Building the Kantorovich potential of three electrons on 11 sites of a triangular lattice

A finite lattice model has three electrons, at most one per site. Along two unit vectors at 60°, the sites are A (1,0), B (2,0), C (1,1), D (2,1), E (3,1), F (1,2), G (2,2), H (0,3), J (1,3), K (2,3), L (1,4):

  A B
   C D E
    F G
   H J K
      L

The Coulomb pair energy 100/r is rounded to w = 100, 58, 50, 38, 33, 28, 25 at squared distances r² = 1, 3, 4, 7, 9, 13, 16. The mean occupations are ρ = A 0.6, B 0.2, C 0.3, D 0.2, E 0.1, F 0.3, G 0.2, H 0.5, J 0.3, K 0.1, L 0.2. A plan is a mixture of configurations (lists of occupied sites) with these means, and V is the least mean repulsion of any plan. No quantum state with these occupations has less.

The pair energies are
    B   C   D   E   F   G   H   J   K   L
A 100 100  58  38  50  38  38  33  28  25
B     100 100  58  58  50  38  38  33  28
C         100  50 100  58  58  50  38  33
D             100 100 100  50  58  50  38
E                  58 100  38  50  58  38
F                     100 100 100  58  50
G                          58 100 100  58
H                             100  50  58
J                                 100 100
K                                     100

Given any potential u on the sites, call a configuration's repulsion minus its sum of u its net energy. If c is the lowest of the 165 net energies, averaging gives V ≥ c + Σ u_i ρ_i. Start from u = 0. The lowest configuration is AEL, so V ≥ c = 38 + 25 + 38 = 101.

If every lowest configuration has at most k electrons in a set S, but ρ(S) > k, raising u on S by δ gains δ(ρ(S) − k), until a fuller configuration ties. Each step scans many sets for an S with a large gain. It lists the configurations that are lowest, then one that ties with them soonest and its present net energy. A site written twice counts double, and is raised by 2δ.
1. S = CDFGJ has ρ = 1.3 but gets none from AEL. ADL has 1 there, at 121, so δ = 20. Now u = (0, 0, 20, 20, 0, 20, 20, 0, 20, 0, 0), c = 101, V ≥ 127.
2. S = BCDFGHJK has ρ = 2.1 but gets at most 1 from ADL, AEJ, AEL, AGL, CEL. ADJ has 2 there, at 149 − 20 − 20 = 109, so δ = 8. Now u = (0, 8, 28, 28, 0, 28, 28, 8, 28, 8, 0), c = 93, V ≥ 135.8.
3. S = ABCFHJ has ρ = 2.2 but gets at most 2 from ADJ, ADL, AEJ, AGL, CEL, CGL. BCJ has 3 there, at 188 − 8 − 28 − 28 = 124, so δ = 31. Now u = (31, 39, 59, 28, 0, 59, 28, 39, 59, 8, 0), c = 31, V ≥ 142.
4. S = CDFGHKL has ρ = 1.8 but gets at most 1 from ADJ, AEJ, BCJ. AFL has 2 there, at 125 − 31 − 59 = 35, so δ = 4. Now u = (31, 39, 63, 32, 0, 63, 32, 43, 59, 12, 4), c = 27, V ≥ 145.2.
5. S = ABCDEFH has ρ = 2.2 but gets 2 from ADJ, AFL, BCJ, BHK. ADH has 3 there, at 146 − 31 − 32 − 43 = 40, so δ = 13. Now u = (44, 52, 76, 45, 13, 76, 32, 56, 59, 12, 4), c = 1, V ≥ 147.8.
6. S = FHJ has ρ = 1.1 but gets 1 from ADH, ADJ, AEH, AFL, BCJ, BHK, CEH. AFJ has 2 there, at 183 − 44 − 76 − 59 = 4, so δ = 3. Now u = (44, 52, 76, 45, 13, 79, 32, 59, 62, 12, 4), c = −2, V ≥ 148.1.
7. S = G has ρ = 0.2 but gets none from ADH, ADJ, AEH, AFJ, AFL, BCJ, BHK, CEH. AGH has 1 there, at 134 − 44 − 32 − 59 = −1, so δ = 1. Now u = (44, 52, 76, 45, 13, 79, 33, 59, 62, 12, 4), c = −2, V ≥ 148.3.
8. S = CDFGK has ρ = 1.1 but gets at most 1 from ADH, ADJ, AEH, AFJ, AFL, AGH, BCJ, BHK, CEH. CHK has 2 there, at 146 − 76 − 59 − 12 = −1, so δ = 1. Now u = (44, 52, 77, 46, 13, 80, 34, 59, 62, 13, 4), c = −3, V ≥ 148.4.
9. S = BCDDEFFGGHJKL has ρ = 3.1 but gets 3 from ADH, ADJ, AFJ, AFL, AGH, BCJ, BHK, CEH, CHK. BFL has 4 there, at 136 − 52 − 80 − 4 = 0, so δ = 3. Now u = (44, 55, 80, 52, 16, 86, 40, 62, 65, 16, 7), c = −12, V ≥ 148.7.

The lowest configurations can now be mixed into ρ, and such a plan attains the bound:
probability | configuration | repulsion | sum of u
0.2 | AGH | 38 + 38 + 58 = 134 | 146
0.1 | ADH | 58 + 38 + 50 = 146 | 158
0.1 | ADJ | 58 + 33 + 58 = 149 | 161
0.1 | AFJ | 50 + 33 + 100 = 183 | 195
0.1 | AFL | 50 + 25 + 50 = 125 | 137
0.1 | BCJ | 100 + 38 + 50 = 188 | 200
0.1 | BFL | 58 + 28 + 50 = 136 | 148
0.1 | CEH | 50 + 58 + 38 = 146 | 158
0.1 | CHK | 58 + 38 + 50 = 146 | 158
Hence V = 0.2·134 + 0.1·146 + 0.1·149 + 0.1·183 + 0.1·125 + 0.1·188 + 0.1·136 + 0.1·146 + 0.1·146 = 148.7, which is 103.56 below the mean field, Σ_{i<j} w_ij ρ_i ρ_j = 252.26. Relative to that 103.56, the gap was 46% initially, 12% after step 2, 0.87% after step 5, 0.39% after step 7 and 0.29% after step 8.

An error in the potential leaves the bound valid, at this price:
change | a lowest configuration | change in c | change in Σ u_i ρ_i | loss
u_A + 5 | ADH | −5 | 3 | 2
u_A − 5 | BCJ | 0 | −3 | 3
u_C + 5 | BCJ | −5 | 1.5 | 3.5
u_C − 5 | ADH | 0 | −1.5 | 1.5
u_J + 5 | ADJ | −5 | 1.5 | 3.5
u_J − 5 | ADH | 0 | −1.5 | 1.5
u_D + 5 | ADH | −5 | 1 | 4
u_D − 5 | AFJ | 0 | −1 | 1